Jaynes–Cummings–Hubbard model on the hexagonal diamond lattice at filling 2

Each site of the infinite hexagonal diamond lattice (puckered honeycomb layers, joined by axial bonds) holds any number of photons a, and one two-level atom with lowering operator σ, so that n = a†a + σ†σ counts excitations. A site has 3 layer bonds and 1 axial bond.
H = −Σ_layer K_ij − ½ Σ_axial K_ij + Σ u_i, with K_ij = a_i†a_j + h.c. and u = −60(a†σ + σ†a).
Bound e, the lowest energy per site at mean density ⟨n⟩ = 2.

Bounds and percentage ranges are rounded outwards (lower ends down, upper ends up), and the tail's coefficients down. Gaps and other percentages come from the printed numbers.

Anderson's bound writes H as a sum of overlapping cluster Hamiltonians h, each at least its lowest level. A chemical potential handles the density: replacing u by v = u + 24n shifts e by 48. Each h conserves N = Σ n, so small N can be diagonalized (levels at or near the minimum are rounded down, to certified floors). For the tail of large N, h is bounded by a sum of one-site floors, since ±K_ij ≤ n_i + n_j, and a tangent to the lower polariton, −60√n, gives u ≥ −247/4 − (3600/247)n.
A layer bond has h = −K₁₂ + (2/7)(v₁ + v₂). For N = 0…7 the lowest levels are 0, −10.793, −20.716, −22.371, −23.0888, −23.017, −22.387, −21.333. For whole n the floor is 1.6928n − 247/14 ≥ 1.6n − 247/14 on each end, so h ≥ 1.6N − 247/7, which is at least −22.4858 from N = 8 on.
An axial bond has 1/2 times the h of a layer bond.
So e ≥ −48 + 3/2 × (−23.0888) + 1/2 × (−11.5444) ≥ −88.406.

Trial states bound e from above. The best Gutzwiller product of one-site states that was found has probabilities P(0), P(1), … ≈ 0.001, 0.252, 0.525, 0.193, 0.027, 0.002, <0.001, … with |⟨a⟩| = 1.11 and |⟨σ⟩| = 0.39. From its unrounded amplitudes, on-site energy −83.2404 and hopping −4.2745 give e ≤ −87.514. Products of clusters of 2 sites, holding 1/3 of the layer bonds, give −87.541. Those of 3 sites, holding 4/9 of the layer bonds, give −87.551.

In the table, a cluster's bonds first have equal weights within a class, each with its share of its ends. Then each u, n and bond gets its own weight. The chemical potential is optimized for every entry. Sectors up to the listed N (lower for a row's smaller clusters) are certified one by one, on symmetric states, which hold the lowest level by Perron–Frobenius. A star is all the bonds at one site. An asterisk means that the tail's floor is reached, so a higher N could do better. Gaps from the reweighted bounds to −87.551 are relative to T = 4.29, the size of the hopping energy in the cluster product.
clusters | sites | N ≤ | states in the largest sector | e ≥ (equal) | e ≥ (reweighted) | gap | seconds
bonds | 2, 2 | 18 | 37 | −88.406 | −88.406 | 20% | 0.3
pairs of adjacent bonds of one class + axial bonds | 3, 2 | 19 | 742 | −88.134 | −88.117 | 13% | 3
stars | 5 | 25 | 98254 | −97.909* | −87.862* | 7.2% | 130

For the stars, leaving the weights of n or of u unoptimized gives −88.226 or −88.013. With all weights free, also making equivalent sites agree on every P(n) up to n = 5 gives −87.837. Thus −87.837 ≤ e ≤ −87.551, and the Gutzwiller bound is too high by 0.86% to 7.6% of T.

With the hopping scaled by s, using reweighted pairs of adjacent bonds of one class + axial bonds:
s | e ≥ | Gutzwiller e ≤
1/4 | −85.162 | −84.873
1/2 | −85.977 | −85.529
3/4 | −87.005 | −86.474
5/4 | −89.272 | −88.603
3/2 | −90.455 | −89.724
2 | −92.874 | −92.029
As e is concave in s, the true hopping energy at s = 1 is at least (−92.874 + 87.551)/1 = −5.323 and at most (−87.551 + 85.162)/0.75 < −3.185.